Blume–Capel model on the centred rectangular lattice, with J₁, J₂ and D

The infinite centred rectangular lattice consists of the integer points (x, y) with x + y even, with metric R² = x² + 2y². Each site has a spin S = 0 or ±1, and H = Σ J SᵢSⱼ + Σ D Sᵢ², counting each pair once, with couplings labelled by symmetry class.

class | R² | example | pairs per site
1 | 3 | (0,0) to (1,1) | 2
2 | 4 | (0,0) to (2,0) | 1

Bound the ground-state energy per site, E₀, for (J₁, J₂, D) = (2, 2, 1), (−2, 2, 1) and (3, 2, 4).

With spatial averages Q = ⟨S²⟩ and C = ⟨SᵢSⱼ⟩, the energy per site is E = 2J₁C₁ + J₂C₂ + DQ. An inequality that holds in every state of a small cluster can be averaged over all the cluster's symmetry images. That makes it a linear constraint on these moments in any configuration, periodic or not. Below, a, b, c, … are the values on a cluster's sites, in order, and brackets give the classes of their pairs. Each step adds a constraint that the last optimum violates, and minimizes E again. The steps were picked from a wider search, with the final certificate known.

For (2, 2, 1), E = Q + 4C₁ + 2C₂. Term by term, E ≥ −6 at the moments (Q, C₁, C₂) = (0, −1, −1).
On the pair a (0,0), b (1,1) [in class 1], a² + b² + 2ab ≥ 0 in all 3² states, so L₁ = Q + C₁ ≥ 0. It was −1 at the last optimum; now linear programming gives E ≥ −5 at (1, −1, −1).
On the triangle a (0,0), b (2,0), c (1,1) [ac, bc in class 1; ab in 2], ab + ac + bc ≥ −1 in all 3³ states, so L₂ = 1 + 2C₁ + C₂ ≥ 0. It was −2; now E ≥ −2 at (0, 0, −1).
On the sites of L₂, a² + b² + 2ab + ac + bc ≥ 0 in all 3³ states, so L₃ = Q + C₁ + C₂ ≥ 0. It was −1; now E ≥ −3/2 at (1/2, −1/2, 0).
On the sites of L₂, a² + b² + 2c² + 2ab + 3ac + 3bc ≥ 0 in all 3³ states, so L₄ = 2Q + 3C₁ + C₂ ≥ 0. It was −1/2; now E ≥ −4/3 at (2/3, −1/3, −1/3).
The certificate is E + 4/3 = (4/3)L₂ + (1/3)L₃ + (1/3)L₄, in which no term is negative. From above, a search of periodic cells suggests S = −1 where x ≡ 0 mod 3; S = +1 for 2; otherwise S = 0 (3-site cell). Per cell SᵢSⱼ sums to −2 over 6 and −1 over 3 pairs, which matches the optimum, so E₀ = −4/3.
Relative to the ordering energy (a uniformly random configuration’s energy minus this one’s), 2/3 + 4/3 = 2, the gap went 233%, 183%, 33%, 8.3%, 0, and dropping one constraint reopens it to 33% (L₂), 8.3% (L₃) or 8.3% (L₄). For general couplings the multipliers are (2J₁ + J₂ − 2D)/3 on L₂, (4J₂ + D − 4J₁)/3 on L₃ and (2J₁ − 2J₂ + D)/3 on L₄. Varying J₂ alone, the proof holds for 7/4 ≤ J₂ ≤ 5/2. Below 7/4 the structure is beaten by S = −1 where x ≡ 0 mod 2; otherwise S = +1 (2-site cell), with moments (1, −1, 1).

For (−2, 2, 1), E = Q − 4C₁ + 2C₂. With L₁ to L₄, E ≥ −6 at (0, 1, −1).
On the sites of L₁, the integer N = a−b has ⟨N⟩ = 0 and ⟨N²⟩ = 2Q − 2C₁, so N(N−1) ≥ 0 gives L₅ = Q − C₁ ≥ 0. It was −1; now E ≥ −5 at (1, 1, −1).
On the sites of L₂, (a+b−2c)(a+b−2c−1) ≥ 0 gives L₆ = 3Q − 4C₁ + C₂ ≥ 0. It was −2; now E ≥ −3 at (1, 1/2, −1).
On the sites of L₂, ab − ac − bc ≥ −1 in all 3³ states, so L₇ = 1 − 2C₁ + C₂ ≥ 0. It was −1; now E ≥ −17/11 at (5/11, 2/11, −7/11).
On (0,0), (2,0) [in class 2], a² + b² + 2ab ≥ 0 in all 3² states, so L₈ = Q + C₂ ≥ 0. It was −2/11; now E ≥ −3/2 at (1/2, 1/4, −1/2).
On the sites of L₂, a² + b² + 2ab − ac − bc ≥ 0 in all 3³ states, so L₉ = Q − C₁ + C₂ ≥ 0. It was −1/4; now E ≥ −7/5 at (3/5, 2/5, −1/5).
On the sites of L₂, a² + b² + 2c² + 2ab − 3ac − 3bc ≥ 0 in all 3³ states, so L₁₀ = 2Q − 3C₁ + C₂ ≥ 0. It was −1/5; now E ≥ −4/3 at (2/3, 1/3, −1/3).
The certificate is E + 4/3 = (4/3)L₇ + (1/3)L₉ + (1/3)L₁₀. Take S = −1 where x ≡ 0, 1 mod 6; S = +1 for 3, 4; otherwise S = 0 (6-site cell). Per cell SᵢSⱼ sums to 4 over 12 and −2 over 6 pairs, which matches the optimum, so E₀ = −4/3.
Relative to the ordering energy, 2/3 + 4/3 = 2, the gap went 233%, 183%, 83%, 11%, 8.3%, 3.3%, 0, and dropping one constraint reopens it to 33% (L₇), 3.3% (L₉) or 3.3% (L₁₀). The simpler choice of S = −1 everywhere has moments (1, 1, 1), so the certificate's nonzero term is L₉ = 1, and it lies (1/3)·1 = 1/3 above the lower bound.

For (3, 2, 4), E = 4Q + 6C₁ + 2C₂. With L₁ to L₁₀, E ≥ 0 at (0, 0, 0).
The certificate is E = 2L₄. Take S = −1 where x ≡ 0 mod 2; otherwise S = +1 (2-site cell). Per cell SᵢSⱼ sums to −4 over 4 and 2 over 2 pairs, and the moments are (1, −1, 1), so E₀ = 0.
Relative to the ordering energy, 8/3, dropping one constraint reopens the gap to 38% (L₄). The simpler choice of S = −1 everywhere has moments (1, 1, 1), so the certificate's nonzero term is L₄ = 6, and it lies 2·6 = 12 above the lower bound.

The searches whose results were kept took 0.04 s, with candidate clusters and inequalities already listed.